Casimir bounds for a Heisenberg magnet on an infinite decorated chain of five sites per cell

Site i has spin sᵢ and spin vector Sᵢ (ħ = 1). H is the sum of h over all shifts of the site numbers by multiples of 5. Enclose the ground-state energy per cell, e₀, for
  (a) h = 3S₁·S₂ + 3S₁·S₃ + 2S₃·S₄ + 3S₃·S₆ + 3S₄·S₅, with all spins 1/2
  (b) h = 2S₁·S₂ + 3S₁·S₃ + 2S₃·S₄ + 2S₃·S₆ + S₄·S₅, with all spins 1/2
  (c) h = 2S₁·S₂ + 3S₁·S₃ + S₃·S₄ + 2S₃·S₆ + S₄·S₅, with spin 3/2 on sites 1, 3, 4 and 5; 2 on site 2
  (d) h = S₁·S₂ + S₁·S₃ + S₃·S₄ + S₃·S₆ + S₄·S₅, with spin 1/2 on sites 1, 2, 3 and 5; 1 on site 4

Bounds are rounded outwards (lower ones down, upper ones up). Percentages come from the rounded numbers as printed.

(a) Giving each term its own lowest eigenvalue, e₀ ≥ −21/2. Larger blocks can do better, and the addition of angular momenta solves some of them. Translates of a term count as the same term.

If the spins of two groups of sites add up to p ≥ q, the scalar product of their spin vectors is at least −q(p + 1). Allowing stars (a site with some of its neighbours), write h as the sum of the left sides in
  S₄·S₅ ≥ −(1/2)·(3/2) = −3/4
  3S₆·(S₃ + S₇ + S₈) ≥ −3·(1/2)·(5/2) = −15/4
  2S₄·(S₃ + S₅) ≥ −2·(1/2)·2 = −2
The shared terms add up: 1 + 2 = 3 for S₄·S₅. So e₀ ≥ −13/2 = −6.5.

For an upper bound, take the state, repeated every five sites, with
  S₁ and S₂ + S₃ (spin 1) coupled to spin 1/2 up, with scalar product −1 and ⟨S₁ᶻ⟩ = −1/6, ⟨S₂ᶻ⟩ = ⟨S₃ᶻ⟩ = 1/3
  the singlet S₄·S₅ = −3/4
In a group of sites at its largest spin p, Sᵢ acts as sᵢ/p times the group's spin, and an inner bond gives sᵢsⱼ. The moments follow from a rule: if spins p and q are coupled to total spin S with Sᶻ = S, the first has the mean z component [S(S+1) + p(p+1) − q(q+1)]/(2S + 2). A bond between separate factors of the state gives ⟨Sᵢᶻ⟩⟨Sⱼᶻ⟩. This gives ⟨h⟩ = 3·(−1/2) + 3·(−1/2) + 3·(1/3)·(−1/6) + 3·(−3/4) = −65/12 ≤ −5.4166.

Hence −6.5 ≤ e₀ ≤ −5.4166, a gap of 20% of the trial energy's depth below the spectrum's mean (at 0). A ring of 10 sites gives −6.105 (uncertified).

(b) Term by term, e₀ ≥ −15/2.

Allowing stars, write h as the sum of the left sides in
  S₁·(S₂ + S₃) ≥ −(1/2)·2 = −1
  S₆·(S₃ + S₇ + S₈) ≥ −(1/2)·(5/2) = −5/4
  S₃·(S₁ + S₄ + S₆) ≥ −5/4
  S₄·(S₃ + S₅) ≥ −1
Here 1 + 1 = 2 for S₁·S₂, S₃·S₆, S₃·S₄; 1 + 1 + 1 = 3 for S₁·S₃. So e₀ ≥ −9/2 = −4.5.

For an upper bound, take the state, repeated every five sites, with
  S₂ + S₃ (spin 1) and S₁ + S₄ (spin 1) coupled to spin 0, with scalar product −2
  S₅ᶻ = 1/2
This gives ⟨h⟩ = 2·(−1/2) + 3·(−1/2) + 2·(−1/2) = −7/2 = −3.5.

Hence −4.5 ≤ e₀ ≤ −3.5, a gap of 29% of the trial energy's depth below the spectrum's mean (at 0). A ring of 10 sites gives −4.048.

(c) Term by term, e₀ ≥ −141/4.

Allowing stars, write h as the sum of the left sides in
  S₄·S₅ ≥ −(3/2)·(5/2) = −15/4
  S₁·(S₂ + S₃) ≥ −(3/2)·(9/2) = −27/4
  S₆·(S₃ + S₇ + S₈) ≥ −(3/2)·6 = −9
  S₃·(S₁ + S₄ + S₆) ≥ −(3/2)·(11/2) = −33/4
Here 1 + 1 = 2 for S₁·S₂, S₃·S₆; 1 + 1 + 1 = 3 for S₁·S₃. So e₀ ≥ −111/4 = −27.75.

For an upper bound, take the state, repeated every five sites, with
  S₂ + S₃ (spin 7/2) and S₁ coupled to spin 2 up, with scalar product −27/4 and ⟨S₁ᶻ⟩ = −1, ⟨S₂ᶻ⟩ = 12/7, ⟨S₃ᶻ⟩ = 9/7
  S₄ᶻ = −3/2, S₅ᶻ = 3/2
This gives ⟨h⟩ = 2·(−27/7) + 3·(−81/28) + (9/7)·(−3/2) + 2·(9/7)·(−1) + (−3/2)·(3/2) = −162/7 ≤ −23.1428.

Hence −27.75 ≤ e₀ ≤ −23.1428, a gap of 20% of the trial energy's depth below the spectrum's mean (at 0).

(d) Term by term, e₀ ≥ −17/4.

Allowing stars, write h as the sum of the left sides in
  S₆·(S₃ + S₇ + S₈) ≥ −(1/2)·(5/2) = −5/4
  S₄·(S₃ + S₅) ≥ −1·2 = −2
So e₀ ≥ −13/4 = −3.25.

For an upper bound, take the state, repeated every five sites, with
  S₄ and S₃ + S₅ (spin 1) coupled to spin 0, with scalar product −2
  the singlet S₁·S₂ = −3/4
This gives ⟨h⟩ = −3/4 − 1 − 1 = −11/4 = −2.75.

Hence −3.25 ≤ e₀ ≤ −2.75, a gap of 18% of the trial energy's depth below the spectrum's mean (at 0). A ring of 10 sites gives −2.954.